Ground state of 8 particles with the Coulomb repulsion 1/r on an open cylinder

8 identical classical particles lie on the cylinder ρ = 1, 0 ≤ z ≤ 4 (ρ is the distance from the z axis). Each of the 28 pairs adds v = 1/r, with r the straight-line distance. Enclose the lowest energy E₀ over all configurations.

Bounds, including the cost of any other n, are rounded outwards (lower ones down, upper ones up). Gaps come from the printed bounds.

The tangent in r² at r = 3.38 gives v ≥ 0.44378 − 0.012949r² (rounded outwards). All points lie in a ball of squared radius 5, so Σ_pairs r² ≤ 320, and E₀ ≥ 8.28. A regular 8-gon at ρ = 1 has the distances 0.765, 1.414, 1.848, 2. Unrounded, they give v = 1.31, 0.707, 0.541, 0.500, so E₀ ≤ 22.5.

The best of 600 numerical descents (point group C2v), with its particles grouped by place on the meridian, and with distances and energies from the unrounded positions:
particles | ρ | z | azimuths φ (°) | nearest r | Σv within
3 | 1 | 0 | 0 124 247 | 1.67 to 1.76 | 1.73504
2 | 1 | 2 | 41 206 | 1.982 | 0.50457
3 | 1 | 4 | 0 124 247 | 1.67 to 1.76 | 1.73504
Pairs between rows add 2.49452 (1 with 2), 2.12667 (1 with 3), 2.49452 (2 with 3). The total, verified and rounded up, gives E₀ ≤ 11.0904.

Let K(x, x′) = Σ_m K_m(s, s′) cos m(φ − φ′), s being the place on the meridian. If each K_m is a positive semidefinite form in a few functions of s, then Σ_ij K, with i = j included, is a sum of squares. Subtracting it and sharing the one-body terms among the pairs gives E₀ ≥ 28 min [v − 2K(x, x′) + W(x) + W(x′)] with W = −K(x, x)/7. With functions adapted to the trial configuration above, a semidefinite program picks K at sampled positions, and the minimum is then bounded rigorously on small cells that cover all positions. Its dual, the relaxed optimum, is a pair distribution that no configuration need have. The table gives its (uncertified) particle count and mean z in zones cut midway between the rows above. Gaps are relative to 8a|v′(a)| = 4.68, with a = 1.71 the median nearest distance.
functions for m = 0, 1, … | relaxed optimum | lower bound | gap | seconds
4 1 | 3.99 at ≈0, 0.02 at 2, 3.99 at 4 | 9.88 | 26% | 5.8
4 3 1 | 3.22 at ≈0, 1.56 at 2, 3.22 at 4 | 10.869 | 4.7% | 6.1
6 4 3 2 | 3.12 at ≈0, 1.76 at 2, 3.12 at 4 | 11.0682 | 0.47% | 6.6
8 6 6 4 3 | 3.14 at ≈0, 1.72 at 2, 3.14 at 4 | 11.0754 | 0.32% | 6.5
10 9 8 8 6 5 3 | 3.13 at ≈0, 1.75 at 2, 3.12 at 4 | 11.0785 | 0.25% | 8.8

Of the best kernel's gap of 0.0119 (with shares from unrounded values), 75% is the trial's Σ_ij K, led by m = 0 (54%), m = 2 (9%), m = 1 (5%) and m = 5 (4%). Passing from sampled positions to whole cells loses 2%, and the rest is pairs above the minimum.

The number n of particles with 1 < z < 3 is 2 in the trial and 1.75 in the best kernel's relaxed optimum. Once n is fixed, pairs with two, one or no particles there can have separate minima. For n = 2 a new kernel gives 1 × 0.4065562 + 12 × 0.4013358 + 15 × 0.3909565 ≥ 11.0869. One more kernel is made for n = 0 to 1 together and one for n = 3 to 8 together (23 s in all), and each n takes the best bound from any kernel, the earlier ones included:
n | E, at least
0 | 11.2528
1 | 11.1428
2 | 11.0869
3 | 11.3495
4 | 11.5968
5 to 8 | 11.7838
Every ground state thus has n = 2, and any other n costs at least 0.052 more. In all, 11.0869 ≤ E₀ ≤ 11.0904, a gap of 0.075% against the tangent's 60%.